A ±J spin glass on the square lattice, repeating every 36 sites

The infinite square lattice consists of the integer points (x, y), with metric R² = x² + y². Spins σ = ±1 have H = −Σ J σσ′, with bonds on the pairs at R² = 1. The couplings have periods (6,0) and (0,6). Counting x from 0 along each row, the rows y = 0 to 5 of a cell are abcdef, ghijkl, mnopqr, stuvwx, yzABCD, FGKLMN. Two letters name a bond, which may cross into the next cell. Unless listed, J = 1.

Sample 1: J = −1 on ab, cd, ci, de, dj, ef, fN, gh, gm, ij, io, jp, lr, mr, op, pq, pv, qr, rx, st, tz, uA, vw, wx, yF, AK, LM.
Sample 2: J = −1 on aF, bh, cd, cK, de, dj, eM, gh, gm, hi, ij, kq, mn, mr, pv, qw, uA, vw, yz, AB, AK, BL, CM, FG, FN, KL, MN.
Sample 3: J = −1 on af, bc, dL, ef, gh, io, jp, mn, mr, nt, pq, tu, tz, vw, wx, zG, AK, CM, GK, KL.
Sample 4: J = −1 on ab, aF, dL, ek, gm, hi, hn, tz, xD.

Bound each sample's ground-state energy per cell, E₀, over all configurations of the infinite lattice.

Per cell, E = −S + 2W, where S is the sum of the strengths |J|, and W is that sum over the broken (positive) terms. A loop with a negative product of J is frustrated: it must break a bond. If such loops are weighted so that those through each term add to at most its strength, their total weight is at most W. Those tried here repeat no letter, and loops must close in the infinite lattice.

Sample 1 has S = 72. Its shortest candidates have 4 terms (ABLK, BCML, abGF, afNF, bcih, cdLK, eflk, glrm, hion, mnts, pqwv, qrxw, uvBA, vwCB, wxDC, yDNF, yzGF, zAKG), and the best weights give W ≥ 12. Breaking aF, cd, ef, gl, hi, mn, pq, wx, yD, zG, AB, BC in every cell would pay for these, but gives aflrmg no break. Allowing up to 6, 8 terms (58, 194 candidates) gives 37/3, 13.
The certificate puts weight 1 on abGF, bcih, cdLK, pqwv, uvBA, wxDC, yDNF, zAKG, BCML, afedjklg, ekqrlfNM, ghntzysm, mnoutsxr. So E₀ ≥ −72 + 2·13 = −46.
Setting σ = +1 only on a, d, f, g, i, p, r, s, v, x, y, z, A, B, L breaks aF, fl, gl, hi, ms, pv, rx, uv, xD, yD, zG, BC, KL, so W = 13 and E₀ = −46. The shortest loops proved 92% of W. A ground state can break terms with spare strength only at zero density, and here these are ij, io, jp, op.

Sample 2 has S = 72. Its shortest candidates have 4 terms (bcKG, cdLK, cdji, ghnm, hion, ijpo, jkqp, klrq, mnts, mrxs, opvu, pqwv, qrxw, stzy, tuAz, vwCB, yDNF, zAKG), and the best weights give W ≥ 10. Breaking cK, hn, ij, kq, ou, rx, st, vw, yD, zA in every cell would pay for these, but gives nopvut no break. Allowing up to 6, 8 terms (50, 172 candidates) gives 31/3, 11.
The certificate puts weight 1 on bcKG, cdji, hion, jkqp, mnts, opvu, qrxw, tuAz, vwCB, afNMCDyF, sxDNFGzy. So E₀ ≥ −72 + 2·11 = −50.
Setting σ = +1 only on d, h, m, s, v, y, A, F, L, M breaks cK, hn, ij, kq, qw, st, sx, uv, vB, yD, zA, so W = 11 and E₀ = −50. The shortest loops proved 91% of W. Strength is spare on ab, ag, bh, de, dL, ef, ek, eM, fl, gh, gl, gm, kl, lr, mr, AB, AK, BL, KL, LM.

Sample 3 has S = 72. Its shortest candidates have 4 terms (BCML, CDNM, abhg, afNF, aflg, bcih, deML, efNM, eflk, glrm, hion, mrxs, qrxw, stzy, vwCB, wxDC, yzGF, zAKG), and the best weights give W ≥ 11. Breaking ab, aF, eM, fl, gm, hi, rx, wC, yz, zA, CM in every cell would pay for these, but gives ghnmrl no break. Allowing up to 6, 8 terms (50, 174 candidates) gives 11, 12.
The certificate puts weight 1 on abhg, afNF, deML, eflk, glrm, hion, qrxw, vwCB, CDNM, bcKLBAzG, mntzyDxs, stuAKGFy. So E₀ ≥ −72 + 2·12 = −48.
Setting σ = −1 only on h, n, o, p, u, v, z, A, B, L breaks af, bc, bh, ef, hi, mr, wx, yz, BC, CM, GK, LM, so W = 12 and E₀ = −48. The shortest loops proved 92% of W. Strength is spare on cd, ci, dj, ij, jk, jp, kq, op, ou, pq, pv, uv.

Sample 4 has S = 72. Its shortest candidates have 4 terms (abhg, afNF, bcih, cdLK, deML, dekj, eflk, glrm, stzy, sxDy, tuAz, wxDC), and the best weights give W ≥ 7.
The certificate puts weight 1 on afNF, bcih, cdLK, eflk, glrm, tuAz, wxDC. So E₀ ≥ −72 + 2·7 = −58.
Setting σ = +1 only on a, g, h breaks af, bh, dL, ek, gl, tz, xD, so W = 7 and E₀ = −58.

All this took 0.5 s, with the cell's loops already listed.